7 + 2 + 4 unequal charges on the sphere S² with the long-range repulsion −r

13 classical particles lie on the unit sphere in ℝ³: 7 of kind A with charge q = 1, 2 of kind B with charge q = 3 and 4 of kind C with charge q = 4. A pair at chord distance r has the energy qq′ times −r. Enclose the lowest total energy E₀.

Bounds are rounded outwards (lower ones down, upper ones up). Unless stated otherwise, gaps come from the printed bounds, and shares of the gap are rounded so that they add up.

With t = x·y = 1 − r²/2, two unit charges have f(t) = −(2 − 2t)^(1/2). The zonal polynomials of S² are P₁ = t, P₂ = (3t² − 1)/2, P₃ = (5t³ − 3t)/2, P₄ = (35t⁴ − 30t² + 3)/8, … By the addition theorem, Σ_ij z_i z_j P_k(t_ij) ≥ 0 for any weights z.

First take z = q. Then any h = Σ c_k P_k ≤ f with c₁, c₂, … ≥ 0 gives E₀ ≥ [841c₀ − 89h(1)]/2, as Σq = 29 and Σq² = 89. That is the Delsarte–Yudin problem for M = 841/89 ≈ 9.449 equal particles. If their low multipoles vanished, a particle's partners would have Σ t^j = M⟨t^j⟩ − 1, with the uniform average ⟨t^j⟩, that is −1, 2.1498, −1, 0.8899, −1, … The best h of degree m touches f at the nodes t of their Gauss or Radau rule, with weights w, and proves 44.5 Σ w f. The table uses the unrounded t and w.
m | t (w) | f(t) | lower bound
1 | −0.118 (8.45) | −1.496 | −562.4
2 | −1 (2), 0.154 (6.45) | −2.000, −1.301 | −551.13
3 | −0.678 (3.67), 0.311 (4.78) | −1.832, −1.174 | −548.79
4 | −1 (0.33), −0.619 (3.5), 0.323 (4.62) | −2.000, −1.799, −1.163 | −548.707

A single h touches f at the same t for all pairs, whatever their charges. Instead give pairs of the kinds a and b their own h_ab = c_ab + Σ G_k[a, b] P_k ≤ f. If the matrices G_k are positive semidefinite, each multipole term T_k = ½ Σ_ij q_i q_j G_k[a_i, a_j] P_k(t_ij) is nonnegative, and E is a constant plus Σ_pairs qq′(f − h_ab) + Σ T_k. A certificate of degree 3, checked in interval arithmetic, is
h_AA = −1.34839 + 0.7817 P₁ + 0.1573 P₂ + 0.0605 P₃
h_AB = −1.34848 + 0.7674 P₁ + 0.1424 P₂ + 0.0399 P₃
h_AC = −1.35055 + 0.7584 P₁ + 0.1323 P₂ + 0.0317 P₃
h_BB = −1.35193 + 0.7536 P₁ + 0.1291 P₂ + 0.0269 P₃
h_BC = −1.35514 + 0.7446 P₁ + 0.1199 P₂ + 0.0214 P₃
h_CC = −1.35869 + 0.7359 P₁ + 0.1114 P₂ + 0.0171 P₃
The G_k pass an exact positivity test, with determinants 1.5×10⁻⁸, 1.0×10⁻⁹, 2.6×10⁻⁹. The constant is qq′c_ab for each pair, less ½q² Σ_k G_k[a, a] for each particle:
E₀ ≥ 21 × (−1.34839) + 42 × (−1.34848) + 112 × (−1.35055) + 9 × (−1.35193) + 96 × (−1.35514) + 96 × (−1.35869) − 3.5 × 0.9995 − 9 × 0.9096 − 32 × 0.8644 = −548.25445.

Semidefinite programs give the best certificates. The middle columns are the dual optimum's nearest shell with at least 0.05 partners, as t (partners), and are uncertified.
degree | A around A | A around B | A around C | B around B | B around C | C around C | lower bound | seconds
1 | 0.046 (6) | −0.029 (7) | −0.073 (7) | −0.109 (1) | −0.157 (2) | −0.208 (3) | −562.1 | 0.1
2 | 0.396 (5.44) | 0.284 (5.42) | 0.216 (4.81) | 0.161 (1) | 0.086 (1.44) | 0.006 (2.61) | −550.74 | 0.2
3 | 0.64 (4.79) | 0.484 (3.66) | 0.365 (2.91) | −0.719 (1) | 0.203 (1.51) | 0.091 (2.14) | −548.241 | 0.2
4 | 0.745 (3.21) | 0.519 (3.2) | 0.375 (3.4) | 0.317 (1) | 0.199 (1.07) | 0.088 (2.35) | −547.967 | 0.3
6 | 0.784 (2.68) | 0.522 (4.2) | 0.443 (2.09) | 0.293 (0.25) | 0.205 (1.12) | 0.113 (2.49) | −547.8092 | 0.5
10 | 0.795 (2.8) | 0.549 (3.24) | 0.434 (1.85) | 0.339 (0.29) | 0.219 (1.14) | 0.119 (2.52) | −547.7864 | 0.7
18 | 0.795 (2.85) | 0.548 (3.04) | 0.431 (1.9) | 0.34 (0.41) | 0.22 (1.14) | 0.119 (2.49) | −547.7859 | 1.4

The best of 800 numerical descents (point group C2) has its nearest pairs in these ranges (up to four in a row).
pairs | t (partners) | energy of all such pairs
A around A | 0.84 to 0.78 (1.71), 0.69 (0.57), 0.36 to 0.31 (1.43), 0.12 (0.57) | −23.6412
A around B | 0.6 to 0.59 (3), 0.47 (1), 0.18 (1), 0.06 (1) | −48.6274
A around C | 0.5 to 0.39 (2), −0.16 to −0.19 (1), −0.54 to −0.69 (3), −0.75 (0.5) | −175.1303
B around B | −0.56 (1) | −15.8952
B around C | 0.22 to 0.2 (1), −0.37 (0.5), −0.9 (0.5) | −146.9402
C around C | 0.13 to 0.11 (2.5), −0.95 (0.5) | −137.5122
So −547.7859 ≤ E₀ ≤ −547.7465. Relative to the correlation energy (the 46.41 saved over random positions), the gap is 2.1% with a single h of degree 4, and with matrices 31% at degree 1, 6.5% at 2, 1.1% at 3, 0.48% at 4, 0.14% at 6, 0.086% at 10 and 0.085% at 18.

From unrounded values, the last gap comes from f − h on AA pairs (23%), f − h on BC pairs (15%), T₇ (14%), f − h on AB pairs (13%) and other terms, each no larger (35% in all). In the degree-18 certificate, the top eigenvectors of G₁, G₂, …, times the charges, weight a C 3.86, 3.19, 2.02, 0.56 times as much as an A, against the charge ratio 4.